Proving the ground-state spin of a dimer of σ-bonded four-orbital ions with 11 electrons as the hopping varies

The cluster has eight orbitals and 11 electrons, with model parameters in eV:
- ions A and B: orbitals σ, a, b and c at ε = 0; U = 1.5, J = 0.3
Each atom has Σ εᵢnᵢ + U Σ nᵢ↑nᵢ↓, plus Kanamori's (U − 5J/2)nᵢnⱼ − 2J Sᵢ·Sⱼ + J(c†ᵢ↑c†ᵢ↓cⱼ↓cⱼ↑ + h.c.) for each pair of its orbitals. The hopping −t Σσ (c†ᵢσ cⱼσ + h.c.) has t = 1.4 for A(σ)–B(σ).

Let H(λ) be this Hamiltonian with every hopping multiplied by λ. E(S) is the finite model's lowest energy with 11 electrons and total spin S. Which spin is lowest at each point of 0.2 ≤ λ ≤ 0.8?

Lower bounds are rounded down (after a tiny safety margin that can shift even round values), intervals where the spin is proved are rounded inwards, and those that contain a crossing outwards. Percentages come from the printed intervals.

Values on a grid prove nothing in between, but each E is a minimum of functions linear in λ, and so is concave. It therefore lies above the chord through any two lower bounds, between their points, and below the straight line ⟨H(λ)⟩ of any one trial state, whose slope is that state's hopping energy per unit λ. The lower bounds below come from verified Cholesky factorizations (the numbers of multiplets are 1008 for S = 1/2 and 56 for S = 5/2; 1.5 s in all), and the lines from the lowest state at each point, rounded upwards.

λ | E(1/2) ≥ | line above E(1/2) | E(5/2) ≥ | line above E(5/2) | other spins ≥
0.2 | 20.2459 | 20.4453 − 0.9965λ | 20.1199 | 20.4001 − 1.3999λ | 20.1799
0.5 | 19.7415 | 20.8154 − 2.1477λ | 19.6999 | 20.4001 − 1.3999λ | 19.7952
0.55 | 19.6321 | 20.8566 − 2.2262λ | 19.6299 | 20.4001 − 1.3999λ | 19.7002
0.8 | 19.0408 | 21.0183 − 2.4717λ | 19.2799 | 20.4001 − 1.3999λ | 19.0975

Between λ = 0.8 and 0.55, the chord under E(5/2) minus the line 21.0183 − 2.4717λ above E(1/2) goes from 0.23896 to −0.028965, which gives S = 1/2 from 0.8 down to 0.578. The points were chosen one at a time, each near the middle of a long stretch that was still open. Using every interval's chords and the lines from its two ends, they decide this much:

point added | proved | share of the range left open
0.2 and 0.8 | S = 5/2 on (0.2, 0.347); S = 1/2 on (0.716, 0.8) | 62%
0.5 | S = 5/2 on (0.2, 0.544); S = 1/2 on (0.556, 0.8) | 2.0%
0.55 | S = 5/2 on (0.2, 0.552); S = 1/2 on (0.5528, 0.8) | 0.13%

The sextet and the doublet cross somewhere in 0.5520 ≤ λ ≤ 0.5528. At λ = 0.55 their lines' slopes are −1.3999 and −2.2262, so raising λ favours the doublet.